Bazley's bounds for two electrons on a 3-sphere, with truncated Coulomb repulsion

Two electrons on the surface of a 3-sphere in ℝ⁴ have H = −½(∇₁² + ∇₂²) + V, with V = 0.8/(1 + r) along the chord r, for unit radius. E is the lowest level of symmetry ¹S, whose states are functions of r alone.

Bounds are rounded outwards (lower ones down, upper ones up). Gaps come from the printed numbers.

Write the state as f(r) times the free state with orbital momenta 0 and 0. On f, H = K + V, and means ⟨…⟩ have the weight r²(4 − r²)^(1/2) on [0, 2]. Here Krᵏ = ¼k(k + 4) rᵏ − k(k + 1) rᵏ⁻², so Kr² = −6 + 3r² and Kr⁴ = −20r² + 8r⁴. ⟨Krᵏ⟩ = 0 and ⟨r⟩ = μ = (64/15)/π ≈ 1.358122 give ⟨r²⟩ = 2, ⟨r³⟩ = (16/7)μ, ⟨r⁴⟩ = 5, ⟨r⁵⟩ = (128/21)μ, ⟨r⁶⟩ = 14, ⟨r⁷⟩ = (4096/231)μ, ⟨r⁸⟩ = 42 and ⟨r⁹⟩ = (163840/3003)μ.

K has eigenfunctions f₀ = 1, f₁ = 1 − (1/2)r² and f₂ = 1 − (4/3)r² + (1/3)r⁴, at 0, 3 and 8, and ⟨f₁²⟩ = ⟨1 − r² + (1/4)r⁴⟩ = 1 − 2 + 5/4 = 1/4 and ⟨f₂²⟩ = ⟨1 − (8/3)r² + (22/9)r⁴ − (8/9)r⁶ + (1/9)r⁸⟩ = 1 − 16/3 + 110/9 − 112/9 + 14/3 = 1/9. If P projects on the first n, Schwarz's inequality gives Bazley's V ≥ P(PV⁻¹P)⁻¹P. K plus this smaller operator is an n × n matrix with all other levels untouched, so its levels are lower bounds. V⁻¹ = (1 + r)/0.8 needs
⟨f₀|1 + r|f₀⟩ = ⟨1 + r⟩ = 1 + μ
⟨f₀|1 + r|f₁⟩ = ⟨1 + r − (1/2)r² − (1/2)r³⟩ = 1 + μ − 1 − (8/7)μ = −(1/7)μ
⟨f₁|1 + r|f₁⟩ = ⟨1 + r − r² − r³ + (1/4)r⁴ + (1/4)r⁵⟩ = 1/4 + (5/21)μ
⟨f₀|1 + r|f₂⟩ = ⟨1 + r − (4/3)r² − (4/3)r³ + (1/3)r⁴ + (1/3)r⁵⟩ = −(1/63)μ
⟨f₁|1 + r|f₂⟩ = ⟨1 + r − (11/6)r² − (11/6)r³ + r⁴ + r⁵ − (1/6)r⁶ − (1/6)r⁷⟩ = −(5/99)μ
⟨f₂|1 + r|f₂⟩ = ⟨1 + r − (8/3)r² − (8/3)r³ + (22/9)r⁴ + (22/9)r⁵ − (8/9)r⁶ − (8/9)r⁷ + (1/9)r⁸ + (1/9)r⁹⟩ = 1/9 + (15/143)μ.
Normalized, V⁻¹ ≈ [[2.948, −0.4850, −0.08084], [−0.4850, 2.867, −0.5144], [−0.08084, −0.5144, 2.853]], which is inverted before rounding.
n = 1 gives the level 0.8/(1 + μ) ≈ 0.339 < 3, so E ≥ 0.339.
For n = 2, inverting and adding K gives [[0.349, 0.059], [0.059, 3.359]], with lowest eigenvalue 1.854 − √(1.505² + 0.059²) ≈ 0.348 < 8, so E ≥ 0.347.
For n = 3, inverting and adding K gives [[0.350, 0.063, 0.021], [0.063, 3.372, 0.069], [0.021, 0.069, 8.364]], with lowest eigenvalue 0.349 < 15, so E ≥ 0.348.

Rayleigh–Ritz in the same functions gives upper bounds. Here are the bounds on E, with gaps relative to V's shift of this level, about 0.349.
n | lower | upper | gap
1 | 0.339 | 0.351 | 3.4%
2 | 0.3478 | 0.3493 | 0.43%
4 | 0.34908 | 0.34920 | 0.034%
8 | 0.3491898 | 0.3491959 | 0.0017%
16 | 0.34919554 | 0.34919577 | 6.6×10⁻⁵%
32 | 0.3491957599 | 0.3491957672 | 2.1×10⁻⁶%
Altogether 0.3491957599 ≤ E ≤ 0.3491957672.